Choosing N-representability conditions beyond P, Q and G: 4 electrons in 5 orbitals of Be₂ at 4.60 Å

Be₂, with its nuclei 4.60 Å apart along z. We keep 4 electrons in 5 localized ROHF/cc-pVTZ orbitals of the triplet, and freeze the other 4. Filled in the mean field: 1 = σ(Be1–Be2). Half filled: 2 = σ′(Be1–Be2), 3 = σ*(Be1–Be2). Empty: 4 = p(Be1), 5 = σ*′(Be1–Be2).

H = Σ h_pq E_pq + ½ Σ (pq|rs)(E_pq E_rs − δ_qr E_ps), where E_pq = a_p†a_q + b_p†b_q, and a and b annihilate up and down electrons. Our bounds are for this finite model, defined by these rounded integrals, with h_pq = h_qp, (pq|rs) = (qp|rs) = (rs|pq) and all others zero. All energies are in millihartree.
h11 = −893, h22 = −738, h33 = −857, h44 = −737, h55 = −763, h12 = 8, h35 = −67
(11|11) = 241, (11|22) = 208, (11|33) = 215, (11|44) = 224, (11|55) = 250, (22|22) = 221, (22|33) = 224, (22|44) = 207, (22|55) = 223, (33|33) = 238, (33|44) = 224, (33|55) = 229, (44|44) = 364, (44|55) = 231, (55|55) = 273
(12|12) = 30, (13|13) = 81, (14|14) = 32, (15|15) = 52, (23|23) = 78, (24|24) = 12, (25|25) = 67, (34|34) = 35, (35|35) = 33, (45|45) = 13
(11|12) = 20, (11|35) = 28, (22|12) = −10, (22|35) = −10, (33|12) = −18, (33|35) = −8, (44|12) = −2, (44|13) = 96, (44|15) = 47, (44|23) = −73, (44|25) = 76, (44|35) = 12, (55|12) = 18, (55|35) = 26
(12|35) = 27, (13|15) = 39, (13|23) = −63, (13|25) = 68, (14|24) = −9, (14|34) = 32, (14|45) = 12, (15|23) = −1, (15|25) = 31, (23|25) = −60, (24|34) = −14, (24|45) = 4, (34|45) = 8

How cheaply can we bound the energy E of the lowest triplet to within 3? The variational 2-RDM (two-electron reduced density matrix) lower bound, or bootstrap, is a semidefinite program. Its unknowns are the one- and two-body moments (expectation values), and it minimizes ⟨H⟩ under conditions that the true state meets. The moments that it finds, the minimizer, need not be those of any state. They can be taken real, and averaged over spin rotations and the changes of orbitals' signs that leave H unchanged. For an open shell, averaging over rotations makes the program smaller but the bound weaker. We start with the sum rules ⟨N⟩ = 4, ⟨E_pq N⟩ = 4⟨E_pq⟩ and ⟨S²⟩ = 2, and with ⟨O†O⟩ ≥ 0 for every O that removes two electrons (the P condition), adds two (Q) or moves one (G). At each step we try further conditions, going on to larger ones, up to a limit, if none gains much. We shortlist them by their results, and from that list keep the cheapest that meets the target, or else the cheapest that gains at least half as much as the best.

For orbital 1, say, n1 = E11, q1 = n1 − 1, S1 is its spin, and s1 and d1 project on single and double occupation. A configuration lists the number of electrons in each orbital. The upper bound comes from a trial state, here the lowest triplet eigenvector, at −2343.95. Its main configurations, with their weights rounded down, are 21100 34.9%, 11200 18.6%, 10201 16.8%, 20101 11.9%, 11101 6.4%, 12001 1.8%. Numbers are computed in floating point unless they are called proved. Proved bounds are rounded outwards. Unproved energies and gains can be off by 1 in their last digit, as we round them so that they add up. Working uses the printed numbers, an expectation value given without working uses the unrounded moments, and a 0 may be a small number rounded.

Step 1. P, Q and G give −2377.02, which leaves a gap of 33.07. We show a few of the moments, rounded, in units of 10⁻³. We mostly pick ones that differ a lot from the trial state's, or that a test below depends on.
moment | meaning | trial state | minimizer
n4 | electrons in p(Be1) | 83 | 327
q2 | excess electrons in σ′(Be1–Be2) | −275 | −603
S1·S3 | spin correlation of σ(Be1–Be2) and σ*(Be1–Be2) | −9 | 47
S1·S4 | spin correlation of σ(Be1–Be2) and p(Be1) | 0 | 69
S3·S4 | spin correlation of σ*(Be1–Be2) and p(Be1) | 0 | 68
E21 | an electron from σ(Be1–Be2) to σ′(Be1–Be2) | −199 | −317
E53 | an electron from σ*(Be1–Be2) to σ*′(Be1–Be2) | 198 | 301
Against the trial state, the minimizer changes the terms of H that move no electrons by −41.1. Among the others, it saves most on moving an electron from σ(Be1–Be2) to σ′(Be1–Be2) (−22.5), then an electron from σ*(Be1–Be2) to σ*′(Be1–Be2) (−18.2), then an electron from σ′(Be1–Be2) to σ*′(Be1–Be2) (−14.9).

Erdahl's T1 condition is ⟨O†O + OO†⟩ ≥ 0 for any sum O of products of three annihilators. The three-body terms cancel. T2 is like T1, but for products of a creator followed by two annihilators. The negative eigenvalues of the whole T1 matrix, over spin orbitals, add up to −260 in those units, with most weight on products of the orbitals 334 (9%), 335 (9%), 114 (9%) and 112 (7%). Those of T2 add up to −1431, led by 3†12 (4%), 3†11 (4%), 1†23 (4%) and 1†33 (4%).

To find the numbered tests, we scan thousands of simple inequalities at the minimizer, and pick a few that it breaks, favouring short ones with a large estimated gain. For contrast, we sometimes add one that it meets.

(1) X = 2 q3 + n4 + n5 − 1 takes integer values, so X² ≥ X.
⟨X⟩ = ⟨2 q3 + n4 + n5 − 1⟩ = 2(509) + 327 + 274 − 1000 = 619
⟨X²⟩ = ⟨5 − 4 q3 − n4 − n5 − 4 s3 + 2 d4 + 2 d5 + 4 q3n4 + 4 q3n5 + 2 n4n5⟩ = 5000 − 4(509) − 327 − 274 − 4(425) + 2(45) + 2(17) + 4(−57) + 4(−38) + 2(123) = 653
⟨½X(X − 1)⟩ = ½(653) − ½(619) = 17, so it holds. The trial state gives 639.

(2) While p(Be1) holds one electron, the other orbitals have spin ½ or 3/2, to make 1 in all. Then S4·S = ½(S² + S4² − (S − S4)²) is 1 or −½. So S4·S ≤ s4.
⟨S4·S⟩ = ⟨¾ s4 + S1·S4 + S2·S4 + S3·S4 + S4·S5⟩ = ¾(238) + 69 + 56 + 68 + 31 = 402.5
⟨s4 − S4·S⟩ = 238 − 402.5 = −164.5, which is impossible. The trial state gives 0.

(3) Let T = S3 + S5, the spin of σ*(Be1–Be2) and σ*′(Be1–Be2), and R = S − T. They must couple to spin 1, so T·S = ½(S² + T² − R²) is 0 if T² = 0, and otherwise has these ranges: T² = ¾, −½ to 1; T² = 2, −1 to 2. So 4 T² − 3 T·S ≥ 0.
⟨T²⟩ = ⟨¾ s3 + ¾ s5 + 2 S3·S5⟩ = ¾(425) + ¾(239) + 2(−23) = 452
⟨T·R⟩ = ⟨S1·S3 + S2·S3 + S3·S4 + S1·S5 + S2·S5 + S4·S5⟩ = 47 + 80 + 68 + 51 + (−21) + 31 = 256
With T·S = T² + T·R, ⟨4 T² − 3 T·S⟩ = ⟨T² − 3 T·R⟩ = 452 − 3(256) = −316, which is impossible. The trial state gives 325. Mixing in 316/641 ≈ 49% of the trial state would repair it, so alone it can close at most that much of the gap.

T2′ extends T2 by letting each of its two squares add its own single annihilators, on any of the same orbitals, to O. Three sets in braces give the orbitals for each of O's three factors. We can ask that a few orbitals have a positive reduced density matrix, with only the electron numbers and spins that the other orbitals can complete. Its higher moments are new unknowns, shared with any other condition on those orbitals.
A condition's cost is its number of Lagrange multipliers: one for an equation or inequality, and r(r + 1)/2 for each spin block with r rows, which makes 1000 for P, Q and G. Its least eigenvalue is that of its matrix at the current minimizer, in the moments' units, with a row for each distinct product of operators. Its gain is the rise in the bound when we add it and solve again. A density matrix has a row for each allowed state. Higher moments are chosen to make the least eigenvalue as large as possible, even where kept conditions share them.
To search for good orbitals for a type of condition, we estimate the gains of many choices, solve with up to three of the most promising, and list the best. Other candidates may just take the orbitals of a numbered test. In all we solve with 14 conditions, and list 8.
condition | cost | least eigenvalue | gain
(2) alone | 1 | – | 6.03
(3) alone | 1 | – | 3.80
(2) for every choice of orbitals | 5 | – | 8.92
(3) for every choice of orbitals | 10 | – | 5.49
T2 on {3,5}†{1,2}{1,2} | 39 | −12 | 0.26
density matrix of {1,2,3} | 76 | −36 | 26.46
T2′ on {1,2,3}†{1,3}{1,3} | 177 | −36 | 0.61
T1 on {3,5}{1,2,3}{1,2,5} | 181 | −26 | 2.06
We keep the density matrix of {1,2,3}, and the gap falls to 6.61.

Step 2. The unit is now 10⁻⁴.
moment | meaning | trial state | minimizer
n4 | electrons in p(Be1) | 829 | 2155
S1·S4 | spin correlation of σ(Be1–Be2) and p(Be1) | 0 | 270
S3·S4 | spin correlation of σ*(Be1–Be2) and p(Be1) | 0 | 312
E31 | an electron from σ(Be1–Be2) to σ*(Be1–Be2) | 4110 | 2152
E31E52 | electrons from σ(Be1–Be2) to σ*(Be1–Be2) and from σ′(Be1–Be2) to σ*′(Be1–Be2) | −2482 | −2949

The negative eigenvalues of T1 add up to −1183, led by 135 (12%), 134 (12%), 335 (11%) and 123 (9%). Those of T2 add up to −2985, led by 5†15 (6%), 5†34 (6%), 5†35 (4%) and 5†25 (4%).

Braces limit O to some orbitals. Doublet or quartet limits O to that spin.
We solve with 11 conditions, and list 6.
condition | cost | least eigenvalue | gain
doublet T1 on {1,3}{1,2,5}{2,3,5} | 171 | −85 | 0.50
T1 on {1,3}{1,2,5}{2,3,5} | 181 | −85 | 0.50
T1 on {1,2,3,5} | 220 | −119 | 1.07
doublet T1 on {3,4}{1,2,3,5}{1,2,3,5} | 406 | −148 | 1.63
T1 on {3,4}{1,2,3,5}{1,2,3,5} | 451 | −148 | 1.63
T2 on {1,2,3,5}†{1}{1,2,3,5} | 484 | −56 | 0.05
We keep T1 on {1,2,3,5}, and the gap falls to 5.54.

Step 3.
moment | meaning | trial state | minimizer
d4 | p(Be1) doubly occupied | 414 | 535
n4 | electrons in p(Be1) | 829 | 1774
S3·S4 | spin correlation of σ*(Be1–Be2) and p(Be1) | 0 | 242
E31 | an electron from σ(Be1–Be2) to σ*(Be1–Be2) | 4110 | 2567
E31E52 | electrons from σ(Be1–Be2) to σ*(Be1–Be2) and from σ′(Be1–Be2) to σ*′(Be1–Be2) | −2482 | −2981

The negative eigenvalues of T1 add up to −678, led by 134 (32%), 114 (9%), 135 (9%) and 334 (9%). Those of T2 add up to −2705, led by 5†34 (6%), 5†14 (6%), 5†15 (5%) and 4†34 (5%).

(4) The spin of σ*(Be1–Be2) can couple to p(Be1) only while that holds one electron, and S3·S4 is −¾ in a singlet and ¼ in a triplet. So S3·S4 ≤ ¼ s4.
⟨¼ s4 − S3·S4⟩ = ¼(704) − 242 = −66, which is impossible. The trial state gives 0.

We solve with 18 conditions, and list 9.
condition | cost | least eigenvalue | gain
density matrix of {3,4} | 14 | −45 | 0.50
(4) for every choice of orbitals | 20 | – | 0.05
density matrix of {1,3,4} | 76 | −26 | 1.12
T1 on {4}{1,2,3,5}{1,2,3,4,5} | 231 | −129 | 1.19
T2 on {4,5}†{4,5}{1,3,5} | 308 | −56 | 0.01
doublet T1 on {3,4}{1,2,3,5}{1,2,3,5} | 406 | −129 | 1.19
T2′ on {2,3,4} | 606 | −43 | 0.01
all of T1 | 875 | −129 | 1.41
T2 on {4,5}†{1,3,4}{1,2,3,4,5} | 1074 | −61 | 0.03
We keep the density matrix of {1,3,4}, and the gap falls to 4.42.

Step 4.
moment | meaning | trial state | minimizer
n4 | electrons in p(Be1) | 829 | 2560
q2n4 | excess electrons in σ′(Be1–Be2) times electrons in p(Be1) | −342 | −1886
S1·S2 | spin correlation of σ(Be1–Be2) and σ′(Be1–Be2) | 336 | 30
E31 | an electron from σ(Be1–Be2) to σ*(Be1–Be2) | 4110 | 1994
E21E53 | electrons from σ(Be1–Be2) to σ′(Be1–Be2) and from σ*(Be1–Be2) to σ*′(Be1–Be2) | −1237 | −2002
Against the trial state, the minimizer changes the terms of H that move no electrons by +9.6. Among the others, it saves most on moving an electron from σ(Be1–Be2) to σ*(Be1–Be2) (−12.5), then two electrons from σ(Be1–Be2) and σ*(Be1–Be2) to σ′(Be1–Be2) and σ*′(Be1–Be2) (−4.1).

The negative eigenvalues of T1 add up to −469, led by 134 (20%), 334 (13%), 135 (12%) and 335 (10%). Those of T2 add up to −1500, led by 5†15 (10%), 5†25 (9%), 5†35 (8%) and 2†25 (6%).

We solve with 6 conditions, and list 4.
condition | cost | least eigenvalue | gain
doublet T1 on {4}{1,2,3,5}{1,2,3,5} | 136 | −115 | 0.86
density matrix of {1,2,3,5} | 361 | −28 | 4.42
all of T1 | 875 | −119 | 1.08
T2 on {1,2,5}†{2,3,5}{1,2,3,5} | 1206 | −85 | 0.21
We keep the density matrix of {1,2,3,5}, and the gap falls to 0.00.

These four additions cost 733, and meet the target. Leaving out each addition in turn would lose 0.00, 0.00, 0.05 and 4.42. So T1 on {1,2,3,5}, the costliest that the target can spare, could now be dropped, which would save 220 and leave a gap of 0.00. For comparison, P, Q and G would leave 29.32 with all of T1 at a cost of 875, or 25.60 with all of T2′ at a cost of 10455.

For the member of the multiplet with Sz = S, which S₊ annihilates, instead of the average over rotations, P, Q and G alone would cost 2795 and leave an energy gap of 0.00.

For the conditions that we kept, the Lagrange multipliers write H as a constant plus terms with nonnegative expectation values (a sum-of-squares certificate, too long to print). Rounding them and the trial state, checking in exact arithmetic and rounding the result outwards proves −2343.96 ≤ E ≤ −2343.94.